Casimir inequalities for the spin-½ Heisenberg ladder with unequal diagonals

Each cell n ∈ ℤ has spins aₙ and bₙ of length ½ (ħ = 1), and

H = Σₙ [4 (aₙ·aₙ₊₁ + bₙ·bₙ₊₁) + aₙ·bₙ − 4 aₙ·bₙ₊₁ + 6 bₙ·aₙ₊₁].

Bound the ground-state energy per cell, e, in exact rationals by adding angular momenta.

Bounds and percentage ranges are rounded outwards (lower ends down, upper ends up). The gap and percentages come from the printed bounds.

Averaged over n, let x = ⟨aₙ·aₙ₊₁ + bₙ·bₙ₊₁⟩/2, y = ⟨aₙ·bₙ⟩, z = ⟨aₙ·bₙ₊₁⟩ and u = ⟨bₙ·aₙ₊₁⟩, so that e = 8x + y − 4z + 6u. A block here is two groups of spins, with one coupling inside each and one between them. The pairs in a group of total length A add up to [A(A + 1) − Σs(s + 1)]/2, and groups of lengths A ≥ B have a scalar product in [−B(A + 1), AB]. A block's lowest level, averaged over its images under the lattice's symmetries, is a linear inequality on the means, and a linear program combines these.

Single bonds give x ≥ −3/4, y ≥ −3/4, z ≤ 1/4 and u ≥ −3/4, so e ≥ −6 − 3/4 − 1 − 9/2 = −49/4 = −12.25.

Blocks of three spins:
- With b₁ + b₂ of length 0 or 1, −2 a₁·(b₁ + b₂) + b₁·b₂ is at least 0 − 3/4 = −3/4 or −1 + 1/4 = −3/4, so x − 2y − 2z ≥ −3/4.
- (a₁ + b₁ + a₂)² ≥ 3/4 (spin ½ or more) puts its three pairs' sum at or above (3/4 − 3×3/4)/2, so x + y + u ≥ −3/4 (the last optimum had −9/4).
- a₂·(a₁ + b₁) ≥ −½×(1 + 1), so x + u ≥ −1 (was −3/2).
Then e = 2(x − 2y − 2z) + 5(x + y + u) + (x + u) ≥ −3/2 − 15/4 − 1 = −25/4 = −6.25. An optimal point is x = −1/4, y = 1/4, z = 0, u = −3/4. Such blocks of four, five or six gain nothing in x, y, z and u alone.

Bring in the uncoupled p = ⟨bₙ·aₙ₊₂⟩ and q = ⟨aₙ·aₙ₊₂ + bₙ·bₙ₊₂⟩/2, which must cancel in the end:
- With a₁ + b₁ + a₃ of length ½ or 3/2, 3 a₂·(a₁ + b₁ + a₃) + a₁·b₁ + a₁·a₃ + b₁·a₃ is at least −9/4 − 3/4 = −3 or −15/4 + 3/4 = −3, so 6x + y + 3u + p + q ≥ −3.
- (b₁ + a₂ + a₃)² ≥ 3/4 (spin ½ or more) puts its three pairs' sum at or above (3/4 − 3×3/4)/2, so x + u + p ≥ −3/4.
- With a₁ + a₃ of length 0 or 1, −2 b₁·(a₁ + a₃) + a₁·a₃ is at least 0 − 3/4 = −3/4 or −1 + 1/4 = −3/4, so −2y − 2p + q ≥ −3/4.
- With b₂ + a₃ of length 0 or 1, −2 a₁·(b₂ + a₃) + b₂·a₃ is at least 0 − 3/4 = −3/4 or −1 + 1/4 = −3/4, so −2z + u − 2q ≥ −3/4.
Then e = (9/5)(x − 2y − 2z) + 5(x + y + u) + (2/15)(6x + y + 3u + p + q) + (2/5)(x + u + p) + (4/15)(−2y − 2p + q) + (1/5)(−2z + u − 2q) ≥ −27/20 − 15/4 − 2/5 − 3/10 − 1/5 − 3/20 = −123/20 = −6.15. An optimal point is x = −3/20, y = 3/20, z = 3/20, u = −3/4, p = 3/20, q = −3/20.

All two-group blocks of up to six among seven consecutive spins (ordered a₁, b₁, a₂, …), with 9 unknowns, stay at −123/20. The uncoupled p and q were picked with hindsight, by trying subsets of the means in this program's certificate.

From above, take products of blocks in which two groups at full length are coupled to their least total spin. The projection theorem gives the moments, and a bond between blocks has their product. Periods of 1, 2, 3 and 4 cells were searched.
- Single spins, repeated every four cells: point a₁, a₂, b₂, b₃ up and b₁, a₃, a₄, b₄ down. Then x = (4×1/4 − 4×1/4)/8 = 0, y = (−2×1/4 + 2×1/4)/4 = 0, z = 1/4 and u = −1/4, so e ≤ −5/2 = −2.5.
- Pairs, repeated every cell: couple b₁ with a₂ to a singlet, so that ⟨b₁·a₂⟩ = −3/4. Then x = 0, y = 0, z = 0 and u = −3/4, so e ≤ −9/2 = −4.5.
- Up to four spins, repeated every two cells: couple b₁ + a₃ (spin 1) with a₂ + b₂ (spin 1) to a singlet, so that, for example, ⟨b₁·a₂⟩ = −1/2. Then x = (2×0 − 2×1/2)/4 = −1/4, y = (0 + 1/4)/2 = 1/8, z = 0 and u = −1/2, so e ≤ −39/8 = −4.875.

Numerically, weighted clusters of 13 spins certify e ≥ −5.421 (9 s for the best cluster tried), and a matrix-product state of bond dimension 32 certifies e ≤ −5.410 (0.7 s). The gap between the rational bounds −123/20 and −39/8 is 1.275, about 24% of |e| ≈ 5.410. By the numerical bounds, the rational lower bound's own error is 57 to 59% of that gap.

The matrix-product state has x = −0.2104, y = 0.1219, z = 0.0474, u = −0.6099, p = 0.1699 and q = −0.0218 (uncertified). Its excess over −123/20 is the sum of each inequality's slack times its multiplier:

inequality | slack | multiplier | product
x − 2y − 2z ≥ −3/4 | 0.2010 | 9/5 | 0.3618
x + y + u ≥ −3/4 | 0.0516 | 5 | 0.2580
6x + y + 3u + p + q ≥ −3 | 0.1779 | 2/15 | 0.0237
x + u + p ≥ −3/4 | 0.0996 | 2/5 | 0.0398
−2y − 2p + q ≥ −3/4 | 0.1446 | 4/15 | 0.0386
−2z + u − 2q ≥ −3/4 | 0.0889 | 1/5 | 0.0178

These products, from the rounded means, add up to 0.7397.

With coupling J on the u bonds, e = 8x + y − 4z + Ju. Keep to coupled pairs. Other blocks then matter too:
- a₂·(a₁ + a₃) ≥ −½×(1 + 1), so x ≥ −1/2.
- a₂·(a₁ + b₂ + a₃) ≥ −½×(3/2 + 1), so 2x + y ≥ −5/4.
- a₂·(a₁ + b₁ + a₃) ≥ −½×(3/2 + 1), so 2x + u ≥ −5/4.

J | optimal x, y, z, u | e ≥
0 to 1 | −1/2, −1/4, 1/4, 0 | −21/4
1 to 5 | −1/2, −1/8, 1/4, −1/8 | −41/8 − (1/8)J
5 to 11/2 | −1/2, 0, 1/8, −1/4 | −9/2 − (1/4)J
11/2 to 16 | −1/4, 1/4, 0, −3/4 | −7/4 − (3/4)J